Casimir bounds for Mn₆Fe₄ as a 10-site fragment of the body-centred cubic lattice

Sites 1, 4, 5, 6, 9, 10 are Mn²⁺ (s = 5/2); sites 2, 3, 7, 8 are Fe³⁺ (s = 5/2). H = Σ J Sᵢ·Sⱼ over 15 bonds (model values, cm⁻¹):
J = 20 on 1–2, 1–3, 2–5, 3–6, 4–7, 5–8, 6–8, 7–9, 7–10
J = 10 on 2–7, 3–7, 7–8
J = 2 on 1–4, 5–9, 6–10
Bound E₀, the lowest of its 6.0×10⁷ energies, by splitting H into solvable pieces.

Bounds are rounded outwards (lower ones down, upper ones up). Gaps, the slack and its shares come from the printed numbers.

If H is a sum of pieces, E₀ is at least the sum of their lowest eigenvalues. S(A) sums the spins on the sites A, so S(A)² = Σ s(s+1) + 2Σ Sᵢ·Sⱼ. Two such spins of sizes a and b, coupled to c (written a ⊗ b → c), have S(A)·S(B) = [c(c+1) − a(a+1) − b(b+1)]/2. Images are under the 6 symmetries generated by (2 3)(5 6)(9 10) and (1 5)(3 8)(4 9).

Minimizing each bond, E₀ ≥ −9×20×(5/2)×(5/2 + 1) − 3×2×(5/2)×(5/2 + 1) − 3×10×(5/2)×(5/2 + 1) = −1890. That would need S₇·S(2,3,4,8,9,10) = −6×8.75 = −52.5, below its minimum −40.

A star is a site with some of its neighbours. A linear program shares the couplings among stars:
  2 S₁·S(2,3,4) ≥ −2×(5/2)×(15/2 + 1) = −42.5; likewise S₅·S(2,8,9) and S₆·S(3,8,10)
  10 S₂·S(1,5,7) ≥ −10×(5/2)×(15/2 + 1) = −212.5; likewise S₃·S(1,6,7) and S₈·S(5,6,7)
  20 S₇·S(4,9,10) ≥ −20×(5/2)×(15/2 + 1) = −425
  8 S₁·S(2,3) ≥ −8×(5/2)×(5 + 1) = −120; likewise S₅·S(2,8) and S₆·S(3,8)
Pairs in several pieces get their full J: 10 + 8 + 2 = 20 on 1–2 (and pairs equivalent by symmetry). So E₀ ≥ −3×42.5 − 3×212.5 − 425 − 3×120 = −1550. Bicliques such as S(1,7)·S(2,3,4) gain nothing.

Any state's mean energy bounds E₀ from above. A collinear state with 2, 3, 4, 8, 9, 10 down satisfies every bond and gives −9×125 − 3×62.5 − 3×12.5 = −1350. In a coupled state Sᵢ acts as gᵢS(A) (projection theorem), with g = 1 at first. Joining A to B adds the energy K times the product S(A)·S(B), where K = Σ J gᵢgⱼ over the bonds between them:
  Align S(1,5,7) to 15/2: g = 1/3.
  Align S(2,4) to 5: g = 1/2.
  Align S(3,8,9,10) to 10: g = 1/4.
  S(3,8,9,10) with S₆, 10 ⊗ 5/2 → 15/2: product (63.75 − 110 − 8.75)/2 = −27.5, K = 2×20×(1/4) + 2×(1/4) = 10.5, energy −288.75; g scales by (110 − 27.5)/63.75 = 22/17 and −5/17.
  S(2,4) with S(3,6,8,9,10), 5 ⊗ 15/2 → 25/2: product (168.75 − 30 − 63.75)/2 = 37.5, K = 0, energy 0; g scales by (30 + 37.5)/168.75 = 2/5 and 3/5.
  S(1,5,7) with S(2,3,4,6,8,9,10), 15/2 ⊗ 25/2 → 5: product (30 − 63.75 − 168.75)/2 = −101.25, K = 3×20×(1/5)×(1/3) + 4×20×(33/170)×(1/3) + 2×(1/5)×(1/3) + 2×(33/170)×(1/3) + 10×(1/5)×(1/3) + 2×10×(33/170)×(1/3) = 11.4, energy −1154.25.
So E₀ ≤ −288.75 − 1154.25 = −1443, with S = 5.

method | certified E₀ | relative gap to −1489.3
15 bonds | ≥ −1890.0 | 27%
+ 84 stars | ≥ −1550.0 | 4.1%
+ 12 bicliques | ≥ −1550.0 | 4.1%
+ mixtures of S(A)², S(B)², S(A)·S(B) (0.3 s) | ≥ −1550.0 | 4.1%
SDP, ⟨O†O⟩ ≥ 0 for O linear in the spins (12 moments, <0.1 s) | ≥ −1890.1 | 27%
SDP, O quadratic (216 moments, 0.2 s) | ≥ −1491.3 | 0.13%
collinear | ≤ −1350.0 | 9.4%
coupled | ≤ −1443.0 | 3.1%
matrix-product state (80 multiplets kept, S = 5, 3 s) | ≤ −1489.3 | 0

Uncertified ⟨Sᵢ·Sⱼ⟩, averaged over images, in the matrix-product state (coupled state in brackets): −7.15 (−6.73) on 1–2, −6.10 (−6.73) on 1–4, −6.05 (−6.62) on 2–7, −6.89 (−6.62) on 4–7. The last split's slack, −1489.3 + 1550 = 60.7, divides among its pieces by how far their means in that state (from unrounded correlations) exceed their minima:
piece | mean | minimum | share with images
10 S₂·S(1,5,7) | −203.44 | −212.5 | 45%
8 S₁·S(2,3) | −114.4 | −120 | 28%
20 S₇·S(4,9,10) | −413.6 | −425 | 19%
2 S₁·S(2,3,4) | −40.8 | −42.5 | 8%